A Delsarte–Yudin test of the axes through a Reed–Solomon code of length 3 and dimension 2 over GF(9) as a ground state of exp(−2r)/r on ℝP²³

N = 81 undirected axes in ℝ²⁴ act as classical particles. Two at an angle θ have the distance r = sin θ. The energy E sums exp(−2r)/r over all 3240 pairs, and E₀ is its minimum. The candidate is the axes through the values of all polynomials of degree below 2 over GF(9) at 3 fixed points, with each symbol replaced by a vertex of a regular simplex in ℝ⁸ centred at 0 and the whole vector normalized.

Bounds are rounded outwards (lower ones down, upper ones up). Unlike other decimals, differences from a bound (also as percentages) use its printed value.

Words that differ in w places have the inner product 1 − (3/8)w. Any 2 symbols determine a word, so inclusion–exclusion counts its partners as 24 at w = 2, 56 at w = 3. For axes these inner products are squared.

Write exp(−2r)/r as f(t), with t = cos²θ. The zonal polynomials of ℝP²³ are P₁ = (24t − 1)/23, P₂ = (728t² − 156t + 3)/575, P₃ = (1792t³ − 840t² + 84t − 1)/1035, … Decimals are calculated from unrounded values, and then rounded.
t | partners n | f | P₁ | P₂ | P₃
1/64 | 56 | 0.1385617 | −5/184 | 379/294400 | 13/117760
1/16 | 24 | 0.1489384 | 1/46 | −5/736 | 1/736
So E/N = ½ Σ n f = 5.66699. The candidate's structure factors S_k = 1 + Σ n P_k are S₁ = 0, S₂ = 33453/36800, S₃ = 15291/14720, so it's a 1-design. Any configuration's S_k are sums of squares, and for h = Σ c_k P_k,
2E/N = 81c₀ − h(1) + Σ n (f − h) + Σ_(k≥1) c_k S_k.
A bound needs h ≤ f and c₁, c₂, … ≥ 0.

Interpolating f at its own 1/64, 1/64, 1/16, 1/16 gives Newton coefficients 0.1385617, 0.2100377, 0.2417361, 0.2531859, and h = 0.1450605 + 0.252346 P₁ + 0.2659224 P₂ + 0.1462318 P₃. It proves E₀/N ≥ 5.4701, and misses the candidate by (c₂S₂ + c₃S₃)/2 ≈ 0.197.

With S₁ = 0 the 80 partners have the mean t = 19/640, so Jensen's inequality suggests a tangent nearby. At t = 1/30, f = 0.1423547 and f′ = 0.21842, so the tangent is h = 0.1441749 + 0.2093192 P₁. The slack f − h = (t − 1/30)² f⁽²⁾(ξ)/2 is nonnegative, like every derivative of f. Hence E₀/N ≥ (81c₀ − h(1))/2 ≈ (81 × 0.1441749 − 0.3534941)/2, and
5.66233 ≤ E₀/N ≤ 5.66699.

These bounds differ by 0.00466, which is 3.4% of the 0.137 saved over random positions. Of the slack, 45.1% comes from t = 1/64 and 54.9% from t = 1/16. The candidate is not a ground state: numerical descent reaches a verified E/N ≤ 5.66377, which is below the candidate's E/N by 0.00322, or 69% of the gap. So 5.66233 ≤ E₀/N ≤ 5.66377.